Two electrons in a prolate quantum dot

Two electrons in a trap with frequencies 1.8, 1.8 and 1 have the relative Hamiltonian H = p² + ¼[3.24(x² + y²) + z²] + λ/r on ℝ³, in oscillator units, with λ = 20. E₁ ≤ E₂ ≤ … are its triplet levels that are even in z, with angular momentum 1 about that axis.

Bounds, including ρ, are rounded outwards (lower ones down, upper ones up). Gaps come from the printed numbers.

At λ = 0, the levels (i + ½) + 1.8(j + 1), with i even and j = 1, 3, …, begin with 4.1 at (0, 1), 6.1 at (2, 1), 7.7 at (0, 3), 8.1 at (4, 1), 9.7 at (2, 3), 10.1 at (6, 1), 11.3 at (0, 5), 11.7 at (4, 3), 12.1 at (8, 1), 13.3 at (2, 5), 13.7 at (6, 3), 14.1 at (10, 1) and 14.9 at (0, 7). The tangent 20/r ≥ 30/3.43 − 10r²/3.43³ takes 0.99124 off each squared trap frequency, leaving modes 0.0936 and 1.4996. So E₁ ≥ 11.792 from 8.7464 + 0.5 × 0.0936 + 2 × 1.4996 and E₂ ≥ 11.979 from 8.7464 + 2.5 × 0.0936 + 2 × 1.4996.

Trial functions are rᵏ Y(l, m = 1) exp(−0.325r²), with θ the angle from the z axis and |l| ≤ k ≤ D. H sends rᵏ to [l(l + 1) − k(k + 1)]rᵏ⁻² + λrᵏ⁻¹ + (1.3k + 1.95)rᵏ + (0.3875 − 0.56 cos²θ)rᵏ⁺², and between l = 1, 3 and 5, cos²θ has diagonal 1/5, 7/15, 19/39 and couplings √(8/175) and √(40/693).

Levels rise with λ, and if Eₙ₊₁ ≥ ρ, a state with mean η < ρ and variance σ² proves Eₙ ≥ η − σ²/(ρ − η). So start from E₁₃ ≥ 14.9, and raise λ while the Ritz value of E₁₂ (D = 28) stays under that.
λ | Ritz values just below η | η − σ²/(ρ − η) | from here on
2.5 | 12.62, 12.89, 14.19, 14.47 | 14.8323 − (2.0×10⁻⁷)/(14.9 − 14.8323) | E₁₂ ≥ 14.832
3.5 | 12.80, 13.05, 13.22, 14.52 | 14.7779 − (7.7×10⁻⁹)/(14.832 − 14.7779) | E₁₁ ≥ 14.777
4 | 11.48, 12.96, 13.25, 13.41 | 14.6864 − (3.6×10⁻⁹)/(14.777 − 14.6864) | E₁₀ ≥ 14.686
6.5 | 12.06, 12.39, 13.74, 14.09 | 14.4623 − (3.9×10⁻⁹)/(14.686 − 14.4623) | E₉ ≥ 14.462
7.5 | 11.49, 12.38, 12.76, 14.04 | 14.4011 − (1.9×10⁻⁸)/(14.462 − 14.4011) | E₈ ≥ 14.401
8.5 | 11.09, 11.91, 12.69, 13.14 | 14.3301 − (9.1×10⁻¹⁰)/(14.401 − 14.3301) | E₇ ≥ 14.33
11.5 | 10.90, 12.10, 13.06, 13.62 | 14.2689 − (1.3×10⁻⁹)/(14.33 − 14.2689) | E₆ ≥ 14.268
13.5 | 10.51, 11.68, 12.77, 13.76 | 14.22402 − (1.41×10⁻⁹)/(14.268 − 14.22402) | E₅ ≥ 14.224
14.5 | 10.85, 12.05, 13.11 | 14.0938 − (5.0×10⁻¹¹)/(14.224 − 14.0938) | E₄ ≥ 14.093
17 | 11.66, 12.95 | 13.9412 − (1.6×10⁻¹⁰)/(14.093 − 13.9412) | E₃ ≥ 13.941
19.5 | 12.42 | 13.7859 − (3.9×10⁻¹¹)/(13.941 − 13.7859) | E₂ ≥ 13.785

At λ = 20, take ρ = 13.785. The same inequality, Temple's, now bounds E₁ from the unrounded η and σ². E₁'s gap is relative to its Coulomb shift 8.47.
D | functions | E₁ | σ² for E₁ | gap | time
4 | 6 | [10.85, 13.24] | 1.3 | 28% | 8 ms
6 | 12 | [12.17, 12.75] | 0.60 | 6.8% | 10 ms
8 | 20 | [12.45, 12.61] | 0.18 | 1.9% | 10 ms
12 | 42 | [12.5684, 12.5721] | 0.0045 | 0.044% | 20 ms
16 | 72 | [12.571640, 12.571670] | 3.5×10⁻⁵ | 0.00035% | 30 ms
24 | 156 | [12.571667198, 12.571667199] | 4.2×10⁻¹⁰ | 1.2×10⁻⁸% | 90 ms
Neither 6.1 nor 11.979 could have served as Temple's ρ for E₁. E₁'s trial state has weights 0.1997, 0.5303, 0.2218, 0.0425, 0.0052, 0.0005 in l = 1, 3, 5, 7, 9, 11, and under 0.0001 in each other l.